Casimir inequalities for a spin-1 Heisenberg strip with two sites and one square per cell

Each cell n ∈ ℤ has spins aₙ and bₙ of length 1 (ħ = 1), and

H = Σₙ [aₙ·bₙ + bₙ·aₙ₊₂ + 4 aₙ·aₙ₊₁].

Bound the ground-state energy per cell, e, in exact rationals by adding angular momenta.

Bounds and percentage ranges are rounded outwards (lower ends down, upper ends up), but a fraction's decimal after ≈ is rounded to the nearest. The gap and percentages come from the printed bounds.

Averaged over n, let x = ⟨aₙ·bₙ + bₙ·aₙ₊₂⟩/2 and y = ⟨aₙ·aₙ₊₁⟩, so that e = 2x + 4y. A block here is two groups of spins, with one coupling inside each and one between them. The pairs in a group of total length A add up to [A(A + 1) − Σs(s + 1)]/2, and groups of lengths A ≥ B have a scalar product in [−B(A + 1), AB]. A block's lowest level, averaged over its images under the lattice's symmetries, is a linear inequality on the means, and a linear program combines these.

Single bonds give x ≥ −2 and y ≥ −2, so e ≥ −4 − 8 = −12.

Blocks of three spins:
- a₁·(b₁ + a₂) ≥ −1×(2 + 1), so x + y ≥ −3 (the last optimum had −4).
- a₂·(a₁ + a₃) ≥ −1×(2 + 1), so y ≥ −3/2 (was −2).
Then e = 2(x + y) + 2y ≥ −6 − 3 = −9. An optimal point is x = −3/2, y = −3/2.

Blocks of four spins:
- a₂·(a₁ + b₂ + a₃) ≥ −1×(3 + 1), so x + 2y ≥ −4 (was −9/2).
Then e = 2(x + 2y) ≥ −8. An optimal point is x = −4/3, y = −4/3. Such blocks of five or six gain nothing in x and y alone.

All two-group blocks of up to six among seven consecutive spins (ordered a₁, b₁, a₂, …), with 10 unknowns, stay at −8.

From above, take products of blocks in which two groups at full length are coupled to their least total spin. The projection theorem gives the moments, and a bond between blocks has their product. Periods of 1, 2, 3 and 4 cells were searched.
- Single spins, repeated every two cells: point a₁, b₂ up and b₁, a₂ down. Then x = −1 and y = −1, so e ≤ −6.
- Pairs: nothing lower was found.
- Up to five spins, repeated every four cells: couple b₁ + a₂ + b₃ + a₄ (spin 4) with a₃ to total spin 3, pointing down, so that, for example, ⟨b₁·a₃⟩ = −5/4, ⟨bᶻ₁⟩ = −15/16 and ⟨aᶻ₃⟩ = 3/4; point a₁, b₂, b₄ up. Then x = (−6×15/16 − 2×5/4)/8 = −65/64 and y = (−2×15/16 − 2×5/4)/4 = −35/32, so e ≤ −205/32 ≈ −6.4063.

Numerically, locally translation-invariant density matrices on 7 spins certify e ≥ −7.611 (0.4 s for the best cluster tried), and a matrix-product state of bond dimension 32 certifies e ≤ −7.338 (0.9 s). The gap between the rational bounds −8 and −205/32 is 1.59, about 22% of |e| ≈ 7.338. By the numerical bounds, the rational lower bound's own error is 24 to 42% of that gap.

The matrix-product state has x = −1.074 and y = −1.297 (uncertified).

With coupling J on the y bonds, e = 2x + Jy. Other blocks then matter too:
- b₁·(a₁ + a₃) ≥ −1×(2 + 1), so x ≥ −3/2.
- a₃·(b₁ + a₂ + b₃) ≥ −1×(3 + 1), so 2x + y ≥ −4.
- a₃·(b₁ + a₂ + b₃ + a₄) ≥ −1×(4 + 1), so x + y ≥ −5/2.

J | optimal x, y | e ≥
0 to 2 | −3/2, −1 | −3 − J
2 to 8 | −1, −3/2 | −2 − (3/2)J